When does a Dirac level dive? Critical couplings of the softened Coulomb field 1/(0.1 + √(r² + 0.01))

In the continuum in three dimensions (ħ = c = 1, unit mass), the radial Dirac equations are G′ + κG/r = (1 + E − V)F and F′ − κF/r = (1 − E + V)G. Here V = −ζf, with f = 1/(0.1 + √(r² + 0.01)). For κ = −1, 1 and −2, bound the ζ at which the lowest level reaches the lower continuum, E = −1. Errors are relative to that ζ.

Bounds are rounded outwards (lower ones down, upper ones up). Errors come from the printed numbers.

At E = −1, eliminating F leaves the form ∫[(G′ + κG/r)²/(ζf) + (2 − ζf)G²] dr, which is positive until the level dives. Completing the square with any y(r) gives ζ ≥ inf L, where L = (2 + y′ − 2κy/r)/((1 + y²)f). Setting the form to zero for a trial G, with averages in G², gives ζ ≤ (1 + √(1 + PK))/P, with P = ⟨f⟩ and K = ⟨(G′/G + κ/r)²/f⟩. From a simple start, and with coefficients from convex optimization, each step adds the term that does best and can be rounded and proved in interval arithmetic, with near ties going to the shorter formula. A few of the others, picked by rank, are compared with it, using unrounded and uncertified optima. The tables give L at a few radii, the lower bound's error, and the time to round and prove it. Errors are measured from the middle of a validated node count's interval.

Take κ = −1.
1. With y = 0.7, L = (2 + 1.4/r)/(1.49f) ≥ 1.86, tightest at r ≈ 0.31.
2. Adding ln(1 + 5r) removes 96% of the error. That gain would be 97% as large with 1/(0.5 + r) and 40% with 1/(0.1 + r). With y = 0.04 + 0.652 ln(1 + 5r), y′ + 2y/r = 0.08/r + 1.304 ln(1 + 5r)/r + 3.26/(1 + 5r) and L ≥ 2.226, tightest at r ≈ 0.18 and 0.89.
3. Adding r e^(−20r) removes 72% of the error. That gain would be 82% as large with r/(0.0025 + r²) and 32% with r/(0.05 + r). With y = 0.042 + 0.6445 ln(1 + 5r) − 1.5r e^(−20r), y′ + 2y/r = 0.084/r + 0.6445(2 ln(1 + 5r)/r + 5/(1 + 5r)) + (30r − 4.5)e^(−20r) and L ≥ 2.2362, tightest at r ≈ 0.24 and 0.76.
4. Adding r e^(−5r) removes 56% of the error. That gain would be 46% as large with e^(−2r) and 10% with r/√(0.0004 + r²). With y = 0.0003 + 0.6684 ln(1 + 5r) − 0.6r e^(−20r) + 0.282r e^(−5r), y′ + 2y/r = 0.0006/r + 0.6684(2 ln(1 + 5r)/r + 5/(1 + 5r)) + (12r − 1.8)e^(−20r) + 0.282(3 − 5r)e^(−5r) and L ≥ 2.2384, tightest at r ≈ 0.11 and 0.63.
A node count gives 2.24009 < ζ < 2.24010.
step | L(0.06) | L(0.18) | L(0.38) | L(0.76) | L(2) | error | time
1 | 3.68 | 2.01 | 1.88 | 2.23 | 3.81 | 17% | 10 ms
2 | 2.394 | 2.227 | 2.238 | 2.228 | 2.296 | 0.63% | 40 ms
3 | 2.2424 | 2.2374 | 2.2385 | 2.2364 | 2.3178 | 0.17% | 0.1 s
4 | 2.2398 | 2.2385 | 2.2386 | 2.2387 | 2.3009 | 0.076% | 0.2 s
G = r e^(−3r) has P ≈ 1.97454 and K = ⟨3²/f⟩ ≈ 5.52473, so ζ ≤ 2.255 (0.67%). G = r^(3/2) e^(−5.6√r) has P ≈ 1.91789 and K = ⟨(0.5/r − 2.8/√r)²/f⟩ ≈ 5.20271, so ζ ≤ 2.2491 (0.40%).

Take κ = 1.
1. With y = −0.7, L = (2 + 1.4/r)/(1.49f) ≥ 1.86, tightest at r ≈ 0.31.
2. Adding 1/√r removes 92% of the error. That gain would be 95% as large with 1/(0.1 + r). With y = 1 − 0.976/√r, y′ − 2y/r = −2/r + 2.44/r^(3/2) and L ≥ 2.594, tightest at r ≈ 0.16 and 0.65.
3. Adding 1/(0.1 + r) removes 66% of the error. That gain would be 90% as large with e^(−5r). With y = 1.9 − 2.44/√r + 0.713/(0.1 + r), y′ − 2y/r = −3.8/r + 6.1/r^(3/2) − 14.26(1 + 15r)/(r(1 + 10r)²) and L ≥ 2.634, tightest at r ≈ 0.25 and 0.91.
A node count gives 2.65476 < ζ < 2.65477.
step | L(0.06) | L(0.17) | L(0.35) | L(0.71) | L(2) | error | time
1 | 3.68 | 2.04 | 1.87 | 2.18 | 3.81 | 30% | 10 ms
2 | 2.945 | 2.595 | 2.633 | 2.600 | 3.573 | 2.3% | 40 ms
3 | 2.744 | 2.650 | 2.643 | 2.643 | 2.919 | 0.78% | 0.1 s
G = r² e^(−4.2r) has P ≈ 1.62138 and K = ⟨(3/r − 4.2)²/f⟩ ≈ 6.42401, so ζ ≤ 2.701 (1.7%). G = r⁴ e^(−16r^(1/3)) has P ≈ 1.58906 and K = ⟨(5/r − 16/(3r^(2/3)))²/f⟩ ≈ 5.89927, so ζ ≤ 2.6563 (0.058%).

Take κ = −2.
1. With y = 0.8, L = (2 + 3.2/r)/(1.64f) ≥ 3.11, tightest at r ≈ 0.45.
2. Adding ln(1 + 5r) removes 97% of the error. That gain would be 97% as large with 1/(1 + r). With y = 0.09 + 0.5696 ln(1 + 5r), y′ + 4y/r = 0.36/r + 0.5696(4 ln(1 + 5r)/r + 5/(1 + 5r)) and L ≥ 3.4214, tightest at r ≈ 0.30 and 0.89.
3. Adding r/√(1 + r²) removes 74% of the error. That gain would be 97% as large with r/(1 + r). With y = 0.017 + 0.752 ln(1 + 5r) − 0.354r/√(1 + r²), y′ + 4y/r = 0.068/r + 3.008 ln(1 + 5r)/r + 3.76/(1 + 5r) − 0.354(5 + 4r²)/(1 + r²)^(3/2) and L ≥ 3.428, tightest at r ≈ 0.21 and 0.63.
A node count gives 3.43026 < ζ < 3.43027.
step | L(0.1) | L(0.28) | L(0.5) | L(0.88) | L(2) | error | time
1 | 5.01 | 3.25 | 3.12 | 3.39 | 4.62 | 9.3% | 10 ms
2 | 3.663 | 3.4217 | 3.4252 | 3.4216 | 3.4849 | 0.26% | 40 ms
3 | 3.4858 | 3.4297 | 3.4289 | 3.4296 | 3.4285 | 0.066% | 0.1 s
G = r² e^(−4.3r) has P ≈ 1.65063 and K = ⟨4.3²/f⟩ ≈ 12.7929, so ζ ≤ 3.455 (0.72%). G = r³ e^(−9.1√r) has P ≈ 1.613804 and K = ⟨(1/r − 4.55/√r)²/f⟩ ≈ 12.13799, so ζ ≤ 3.4313 (0.030%).

The local and trial bounds alone prove that κ = −1 dives before κ = 1, and prove that κ = 1 dives before κ = −2.